Ground-state bootstrap of a loop of four Josephson junctions

Superconducting islands 1, 2 and 3 and the ground, 0, are joined by the junctions 1–0 (area 0.5), 1–3, 2–0 and 2–3 (area 0.5). A junction of the default area, 1, has capacitance C and Josephson energy 10, in units of e²/2C. A further capacitance 0.5C joins 2–0. H = 4nᵀc⁻¹n + V, where c is the capacitance matrix in units of C, nⱼ = −i ∂/∂φⱼ counts Cooper pairs, with no cut-off, and
  V = −5 cos φ₁ − 10 cos φ₂ − 10 cos(φ₁ − φ₃) − 5 cos(φ₂ − φ₃).
Bound the ground energy E₀ on both sides.

Bounds, including derived ones, are rounded outwards (lower ones down, upper ones up). Gaps and growth factors come from the printed numbers.

Here c = [1.5, 0, −1; 0, 2, −0.5; −1, −0.5, 1.5], so the charging energy is (88n₁² + 32n₁n₂ + 128n₁n₃ + 40n₂² + 48n₂n₃ + 96n₃²)/17. The ground state is invariant under (φ₁, φ₂, φ₃) → (−φ₁, −φ₂, −φ₃). For an angle θ, write i[H, θ] = 2κm with [θ, m] = i, and V′ = i[m, V]. The stationarity of m sin tθ is the recursion 2κt⟨m cos tθ m⟩ = ⟨V′ sin tθ⟩ − ½κt³⟨cos tθ⟩. For instance, at t = 1:
  θ = φ₁: κ = 88/17, m = (11n₁ + 2n₂ + 8n₃)/11, V′ = (55 sin φ₁ + 20 sin φ₂ + 30 sin(φ₁ − φ₃) − 30 sin(φ₂ − φ₃))/11
    ⟨m cos θ m⟩ = (935 − 968⟨cos φ₁⟩ + 510⟨cos φ₃⟩ − 935⟨cos 2φ₁⟩ − 340⟨cos(φ₁ + φ₂)⟩ + 340⟨cos(φ₁ − φ₂)⟩ − 510⟨cos(2φ₁ − φ₃)⟩ + 510⟨cos(φ₁ + φ₂ − φ₃)⟩ − 510⟨cos(φ₁ − φ₂ + φ₃)⟩)/3872
  θ = φ₁ − φ₃: κ = 56/17, m = (3n₁ − n₂ − 4n₃)/7, V′ = (15 sin φ₁ − 10 sin φ₂ + 70 sin(φ₁ − φ₃) + 15 sin(φ₂ − φ₃))/7
    ⟨m cos θ m⟩ = (1190 + 255⟨cos φ₃⟩ − 392⟨cos(φ₁ − φ₃)⟩ + 255⟨cos(φ₁ − φ₂)⟩ − 255⟨cos(2φ₁ − φ₃)⟩ + 170⟨cos(φ₁ + φ₂ − φ₃)⟩ − 170⟨cos(φ₁ − φ₂ − φ₃)⟩ − 1190⟨cos(2φ₁ − 2φ₃)⟩ − 255⟨cos(φ₁ + φ₂ − 2φ₃)⟩)/1568

For a real periodic F, H is the local energy ε = (H exp F)/exp F plus a positive form in the operators ∂ⱼ − ∂ⱼF. Take
  F = 0.5 cos φ₁ + 1.2 cos φ₂ + cos(φ₁ − φ₃) + 0.5 cos(φ₂ − φ₃)
  ∂₁F = −0.5 sin φ₁ − sin(φ₁ − φ₃)
  ∂₂F = −1.2 sin φ₂ − 0.5 sin(φ₂ − φ₃)
  ∂₃F = sin(φ₁ − φ₃) + 0.5 sin(φ₂ − φ₃)
  ε = (−394 − 205 cos φ₁ − 610 cos φ₂ − 108 cos φ₃ + 55 cos 2φ₁ + 48 cos(φ₁ + φ₂) − 570 cos(φ₁ − φ₃) − 108 cos(φ₁ − φ₂) + 144 cos 2φ₂ − 205 cos(φ₂ − φ₃) + 60 cos(2φ₁ − φ₃) − 108 cos(φ₁ + φ₂ − φ₃) + 60 cos(φ₁ − φ₂ + φ₃) + 48 cos(φ₁ − φ₂ − φ₃) + 48 cos(2φ₂ − φ₃) + 140 cos(2φ₁ − 2φ₃) + 60 cos(φ₁ + φ₂ − 2φ₃) + 55 cos(2φ₂ − 2φ₃))/85
A sum of squares proves ε ≥ −19.5, so E₀ ≥ −19.5. With more harmonics,
  F = 0.48 cos φ₁ + 1.65 cos φ₂ + 1.32 cos(φ₁ − φ₃) − 0.09 cos 2φ₂ + 0.48 cos(φ₂ − φ₃) − 0.07 cos(2φ₁ − 2φ₃)
  ε = (−311773 − 106900 cos φ₁ − 230300 cos φ₂ − 69696 cos φ₃ + 25344 cos 2φ₁ + 31680 cos(φ₁ + φ₂) − 214328 cos(φ₁ − φ₃) − 69696 cos(φ₁ − φ₂) + 100125 cos 2φ₂ + 3456 cos(φ₂ + φ₃) − 106900 cos(φ₂ − φ₃) + 38016 cos(2φ₁ − φ₃) − 3456 cos(φ₁ + 2φ₂) − 71208 cos(φ₁ + φ₂ − φ₃) + 4032 cos(φ₁ − 2φ₃) + 27648 cos(φ₁ − φ₂ + φ₃) + 43560 cos(φ₁ − φ₂ − φ₃) + 3456 cos(φ₁ − 2φ₂) − 29700 cos 3φ₂ + 31680 cos(2φ₂ − φ₃) + 82768 cos(2φ₁ − 2φ₃) + 4032 cos(2φ₁ − φ₂ − φ₃) + 4752 cos(φ₁ + 2φ₂ − φ₃) + 38016 cos(φ₁ + φ₂ − 2φ₃) − 4752 cos(φ₁ − 2φ₂ − φ₃) + 1620 cos 4φ₂ − 3456 cos(3φ₂ − φ₃) + 25344 cos(2φ₂ − 2φ₃) − 4032 cos(3φ₁ − 2φ₃) + 4620 cos(2φ₁ + φ₂ − 2φ₃) − 4620 cos(2φ₁ − φ₂ − 2φ₃) − 25872 cos(3φ₁ − 3φ₃) − 504 cos(2φ₁ + 2φ₂ − 2φ₃) − 4032 cos(2φ₁ + φ₂ − 3φ₃) + 504 cos(2φ₁ − 2φ₂ − 2φ₃) + 1372 cos(4φ₁ − 4φ₃))/42500
Now ε ≥ −18.95, so E₀ ≥ −18.95.

At level L, an operator O combines products of up to L of V's exponentials, and of up to L − 1 with one nⱼ. Every state has ⟨O†O⟩ ≥ 0, and the ground state is stationary and has ⟨O†[H, O]⟩ ≥ 0 too. The least and greatest ⟨H⟩ that they allow bound E₀, by exactly checked semidefinite duals. The gap is from the lower bound to the best trial energy, relative to the zero-point energy, E₀ − min V ≈ 11.9.

L | operators | lower, from ⟨O†O⟩ alone | lower | upper | gap | seconds
1 | 12 | −19.24 | −19.02 | none | 0.079 | 0.09
2 | 62 | −18.155 | −18.100 | −14.49 | 0.0019 | 6

Trial states give E₀ ≤ −14.61 (a product state) and E₀ ≤ −18.077 (all |nⱼ| ≤ 9). With constraints left out at level 2:

restriction | lower | distance from the best trial energy grows by
only multiples of one term's angle | −18.114 | ×1.6
⟨O†[H, O]⟩ ≥ 0 only at level 1, stationarity kept | −18.153 | ×3.3
no new operator uses φ₁ | −18.135 | ×2.5
no new operator uses φ₁ − φ₃ | −18.160 | ×3.6
no new operator uses φ₂ − φ₃ | −18.135 | ×2.5

The constraints bound other means too. The last two columns are uncertified.

mean of | certified at level 2, with ⟨H⟩ ≤ the trial energy | an optimum of ⟨O†O⟩ ≥ 0 at level 1 | product state
cos φ₁ | [0.699, 0.713] | 0.72 | 0.77
cos(φ₁ − φ₃) | [0.8090, 0.8139] | 0.81 | 0.58
cos φ₂ | [0.8381, 0.8419] | 0.84 | 0.85
cos(φ₂ − φ₃) | [0.699, 0.713] | 0.72 | 0.64
n₁² | [0.723, 0.745] | 0.59 | 0.47
n₁n₂ | [−0.006, 0.008] | 0.013 | 0 within 10⁻⁴
n₃² | [0.723, 0.745] | 0.59 | 0.43

O = −sin φ₂ has zero mean, ⟨O[H, O]⟩ ≤ 1.771 and ⟨O²⟩ ≥ 0.247, so E₁ − E₀ ≤ 7.171 (diagonalization gives 6.772). With a flux phase of π on junction 2–3 instead, level 2 and a trial state put E₀ in [−13.770, −13.748], higher by at least 4.30. The harmonic approximation min V + ½Σω, with min V ≈ −30 and ω ≈ 7.51, 8.94, 8.94, gives −17.305, which is provably too high.